The ²L terms of g¹³ with Coulomb repulsion on a sphere: a test of Hund's first rule by pair counting

13 electrons occupy the 18 states of one l = 4 shell, without spin–orbit coupling. With n_λ the number of pairs of orbital angular momentum λ,
H = 100 n₀ + 17 n₁ + 20 n₂ − 7 n₃ − n₄ − 17 n₅ − 6 n₆ − 18 n₇ + 20 n₈,
scaled and rounded from Coulomb repulsion on a sphere's surface, less its monopole part. Bound E, the lowest of the 13 ²L terms, and compare it with the term that Hund's rules pick.

Bounds are rounded outwards (lower ones down, upper ones up), the certificate's collected terms down, and the distance to Hund's term up. Gaps and percentages come from the printed numbers.

Hund's term ⁶N occurs once and contains the determinant with m = 4, …, −4 up and m = 4, 3, 2, 1 down. That has n₀ = 4/9, n₁ = 13/3, n₂ = 20/9, n₃ ≈ 10.62, n₄ = 4, n₅ ≈ 17.57, n₆ = 52/9, n₇ ≈ 25.48 and n₈ = 68/9, so, from the unrounded numbers, E(⁶N) ≈ −556.65.

Minimizing ⟨H⟩ over mean n_λ ≥ 0, under conditions that every state obeys, bounds E from below. Of the 78 pairs, spin 1/2 makes Y = n₁ + n₃ + n₅ + n₇ = S(S + 1)/2 + 3·13·11/8 = 54 triplets. L = 8 fixes X = 2 n₁ + 6 n₂ + 12 n₃ + 20 n₄ + 30 n₅ + 42 n₆ + 56 n₇ + 72 n₈ at 72 + 13·11·20 = 2932. So E ≥ −1073.7, at n₅ = 550/13, n₆ = 24 and n₇ = 152/13. The squares of the charge and spin multipoles of rank k ≤ 8 can't be negative: G_k = 13 + 2 Σ R_k n_λ ≥ 0 and G′_k = 39 + 2 (Σ_(λ odd) − 3 Σ_(λ even)) R_k n_λ ≥ 0, with the 6j symbol R_k = 9(−1)^λ{4 4 λ; 4 4 k}. The five holes form pairs too. In a channel of w = 2λ + 1 (singlet) or 3(2λ + 1) (triplet) states, reordering the operators counts h_λ = n_λ + w(1 − 2·13/18) ≥ 0 of them, so n₀ ≥ 4/9, n₁ ≥ 4, n₂ ≥ 20/9, n₃ ≥ 28/3, n₄ ≥ 4, n₅ ≥ 44/3, n₆ ≥ 52/9, n₇ ≥ 20 and n₈ ≥ 68/9. With v particles unpaired (the seniority), the quasi-spin Casimir gives n₀ = (13 − v)(7 − v)/36. The levels divide into 2 with v = 3 and 11 with v = 5, so n₀ ≤ 10/9.

Each step imposes the violated condition that raises the bound most. Only the closest runners-up are named, and bounds come from the unrounded minima.
1. G₂ = 13 + (1540 n₀ + 1309 n₁ + 883 n₂ + 334 n₃ − 230 n₄ − 665 n₅ − 791 n₆ − 392 n₇ + 784 n₈)/770 is −54.1 there. Imposing G₂ ≥ 0 gives E ≥ −721.6, at n₃ ≈ 17.57, n₄ ≈ 20.13, n₇ ≈ 36.43 and n₈ ≈ 3.87. In its place, n₈ ≥ 68/9 would give −868.6, n₁ ≥ 4 would give −942.0 and G′₆ (which was −28) would give −944.5.
2. G₄ = 13 + (2002 n₀ + 1001 n₁ − 299 n₂ − 949 n₃ − 467 n₄ + 581 n₅ + 721 n₆ − 784 n₇ + 196 n₈)/1001 is −40.8 there. Imposing G₄ ≥ 0 gives E ≥ −572.6, at n₁ ≈ 8.87, n₃ ≈ 15.70, n₆ ≈ 21.68, n₇ ≈ 29.43 and n₈ ≈ 2.32. In its place, n₅ ≥ 44/3 would give −615.2, n₈ ≥ 68/9 would give −650.3 and G′₇ (which was −27) would give −655.0.
3. Imposing n₀ ≥ 4/9 gives E ≥ −545.1, at n₀ = 4/9, n₁ ≈ 8.48, n₃ ≈ 15.61, n₆ ≈ 21.43, n₇ = 628/21 and n₈ ≈ 2.12. In its place, n₅ ≥ 44/3 would give −555.2.
4. Imposing n₅ ≥ 44/3 gives E ≥ −527.7, at n₀ = 4/9, n₁ ≈ 0.310, n₃ ≈ 22.55, n₅ = 44/3, n₆ ≈ 13.26, n₇ = 346/21 and n₈ ≈ 10.29. In its place, n₈ ≥ 68/9 would give −533.6.
5. Imposing n₂ ≥ 20/9 gives E ≥ −524.2, at n₀ = 4/9, n₁ ≈ 0.859, n₂ = 20/9, n₃ ≈ 19.12, n₅ = 44/3, n₆ ≈ 12.41, n₇ ≈ 19.36 and n₈ ≈ 8.92. In its place, n₁ ≥ 4 would give −526.1.
6. Imposing n₁ ≥ 4 gives E ≥ −522.8, at n₀ = 4/9, n₁ = 4, n₂ = 20/9, n₃ ≈ 10.62, n₄ ≈ 6.73, n₅ = 44/3, n₆ ≈ 7.56, n₇ ≈ 24.71 and n₈ ≈ 7.05. In its place, G′₄ (which was −18) would give −523.3.
7. Imposing n₈ ≥ 68/9 gives E ≥ −519.5, at n₀ = 4/9, n₁ = 4, n₂ = 20/9, n₃ ≈ 8.29, n₄ ≈ 9.42, n₅ ≈ 16.92, n₆ ≈ 4.36, n₇ ≈ 24.79 and n₈ = 68/9.
8. Imposing n₃ ≥ 28/3 gives E ≥ −516.3, at n₀ = 4/9, n₁ = 4, n₂ = 20/9, n₃ = 28/3, n₄ ≈ 7.85, n₅ ≈ 16.48, n₆ = 391/66, n₇ ≈ 24.18 and n₈ = 68/9. In its place, G₅ (which was −3.1) would give −516.6.
Now all 25 hold. For a certificate, subtract the conditions with rounded multipliers, collect terms, and give all 78 pairs the lowest coefficient:
H ≥ H − 4.038 G₂ − 89.85 h₀ − 13.85 h₂ − 21.03 h₁ − 20.55 h₈ − 3.077 h₃ + 12.78 (Y − 54) + 0.09353 (X − 2932)
≥ −678.028 + 2.074 n₀ + 2.072 n₁ + 2.080 n₂ + 2.073 n₃ + 2.076 n₄ + 2.073 n₅ + 2.076 n₆ + 2.073 n₇ + 2.072 n₈
≥ −678.028 + 78·2.072 ≥ −516.5. The unrounded certificate, which isn't printed, proves the stronger −516.3.

The best ²L vector in 76 determinants, with n_λ ≈ 0.48, 4.32, 2.69, 10.14, 5.42, 16.03, 7.65, 23.50, 7.76, gives E ≤ −487.1. Its excess of 29.4 over −516.5 comes from the certificate's terms (multiplier times value in the unrounded state), led by 21.03·0.322 for h₁ (23%), 13.85·0.464 for h₂ (22%), 4.038·1.41 for G₂ (19%), 20.55·0.206 for h₈ (14%) and 89.85·0.0388 for h₀ (12%). The linear program (9 ms) leaves a gap of 42% of 69.6, that vector's distance to ⁶N. For O cubic in the fermion operators, O†O + OO† ≥ 0 has no three-body part. These T1 and T2 conditions (0.1 s) raise the bound to −505.2 (gap 26%).
So 51.4 ≤ E − E(⁶N) ≤ 69.6, with the lower bound from the run with T1 and T2, whose own certificate isn't printed. The ²L terms obey Hund's first rule, as is proved from step 3 on.

Lower and upper bounds on the lowest term of each of these types, measured from ⁶N:
term | how many | linear program | + T1, T2 | at most
²G | 15 | 46.3 | 57.9 | 70.3
²H | 14 | 45.1 | 56.6 | 71.5
²I | 15 | 43.6 | 54.9 | 67.2
²K | 13 | 41.9 | 53.1 | 71.4
²L | 13 | 40.3 | 51.4 | 69.6
²M | 10 | 38.6 | 50.5 | 72.1
²N | 9 | 36.7 | 51.4 | 70.4
²O | 6 | 35.3 | 52.8 | 75.6
²Q | 5 | 36.3 | 54.5 | 63.2